14 repelling beads joined by 17 springs into two beads bridged by strands of 3, 3, 3, 4 and 4 springs

Classical beads a to n move in three dimensions. Each of the springs ab, ak, bc, bg, bi, bn, cd, de, ef, eh, ej, el, fg, hi, jk, lm, mn has the energy r²/2, and each of the 91 pairs of beads adds 1/r, r being their distance. Springs can cross. Enclose the lowest energy E₀.

Bounds are rounded outwards (lower ones down, upper ones up), the best c down, and energies in other dimensions up. Unless stated otherwise, gaps come from the printed bounds, and shares of the gap are rounded so that they add up.

For any w > 0, 1/r ≥ m(w) − wr²/2 with m = (3/2)w^(1/3), and equality at w = 1/r³. Giving each pair a weight w leaves Σ m(w) plus a quadratic form in the positions, with the matrix Ω = L − L(w), where L is the springs' graph Laplacian and L(w) that of the weights. So Ω ⪰ 0 proves E₀ ≥ Σ m(w).

Equal weights. The degrees are 2, 5, 2, 2, 5, 2, 2, 2, 2, 2, 2, 2, 2, 2, and det(λ − L) = λ(λ − 1)²(λ − 2)(λ − 3)²(λ² − 4λ + 2)(λ³ − 10λ² + 26λ − 14)(λ³ − 10λ² + 26λ − 18). Its lowest nonzero root, 0.5858, must cover the eigenvalue 14w of L(w), so w = 0.04184 (rounded down) and E₀ ≥ 47.38.

Paths. There are 17, 32, 39, 3 pairs at graph distances D = 1, 2, 3, 4. Try w = c/D³. By Cauchy–Schwarz a pair's r² is at most D times the sum of r² along a shortest path, so it loads each spring there by c/D², shared equally among such paths. The loads, divided by c, are
ab bn ej el: 1 + 5/4 + 9/9 + (3/2)/16 = 3.3438
bc bg bi de ef eh: 1 + 5/4 + (19/3)/9 = 2.9537
ak jk lm mn: 1 + 2/4 + 6/9 + (3/2)/16 = 2.2604
cd fg hi: 1 + 2/4 + (19/3)/9 = 2.2037
Loads up to 1 keep Ω ⪰ 0, so c ≈ 0.2991. The unrounded c gives m ≈ 1.0031, 0.5016, 0.3344, 0.2508 and E₀ ≥ 46.89. Testing Ω directly allows c = 0.4332, for 53.06.

Free weights. E is convex in the Gram matrix of the beads, so its minimum in 13 dimensions is easy to find, and its unrounded distances give the best w, here rounded down.
pairs | D | r | w | m | r in 3D
ab bn ej el | 1 | 1.691 | 0.206 | 0.8859 | 1.74
ak jk lm mn | 1 | 1.345 | 0.41 | 1.1143 | 1.39
bc bg bi de ef eh | 1 | 1.552 | 0.267 | 0.9659 | 1.48–1.54
cd fg hi | 1 | 1.302 | 0.453 | 1.1520 | 1.30–1.33
ac ag ai cn dj dl fj fl gn hj hl in | 2 | 2.549 | 0.0603 | 0.5882 | 1.96–3.08
aj ln | 2 | 2.188 | 0.0955 | 0.6856 | 2.27
an jl | 2 | 2.806 | 0.0452 | 0.5343 | 3.34
bd bf bh ce eg ei | 2 | 2.291 | 0.0831 | 0.6546 | 2.26–2.31
bk bm ek em | 2 | 2.704 | 0.0505 | 0.5544 | 2.77
cg ci df dh fh gi | 2 | 2.319 | 0.0802 | 0.6469 | 1.69–2.75
ad af ah cj cl dn fn gj gl hn ij il | 3 | 3.057 | 0.035 | 0.4907 | 2.60–3.54
ae bj bl en | 3 | 2.763 | 0.0474 | 0.5429 | 2.85
am jm kl kn | 3 | 3.653 | 0.0205 | 0.4105 | 4.26
be | 3 | 2.182 | 0.0962 | 0.6873 | 2.23
cf ch dg di fi gh | 3 | 2.659 | 0.0531 | 0.5638 | 2.15–3.05
ck cm dk dm fk fm gk gm hk hm ik im | 3 | 3.248 | 0.0291 | 0.4614 | 2.60–3.87
al jn | 4 | 3.558 | 0.0222 | 0.4216 | 4.04
km | 4 | 4.110 | 0.0144 | 0.3649 | 4.85
Ω has the diagonal 0.867, 3.246, 0.682, 0.682, 3.246, 0.682, 0.682, 0.682, 0.682, 0.867, 0.849, 0.867, 0.849, 0.867, and exact elimination finds only the positive pivots 0.867, 2.52, 0.495, 0.132, 0.305, 0.469, 0.004, 0.428, 0.003, 0.412, 0.003, 0.008, 0.005. So E₀ ≥ 57.29. Weights of 14 digits (0.02 s) give 57.31, and with the best of 150 descents in 3D,
57.31 ≤ E₀ ≤ 58.50.

Relative to the upper bound, the gap is 19% with equal weights, 20% with paths, 9.3% with the best c and 2.0% with free weights. The relaxed optimum spans 5 dimensions (numerically), with Σx² = 16.3, 9.71, 9.40, 5.38, 5.38 along its principal axes. The trial has Σx² = 25.8, 11.8, 10.3. Of the gap, from unrounded values, 0.1% is the quadratic form Ω, and the tangents lose 99.9%, led by the rows of ac (33.4%), ck (19.8%) and cg (17.1%). The best energies found in 1D (81.73) and in 2D (62.39) obey the same bound.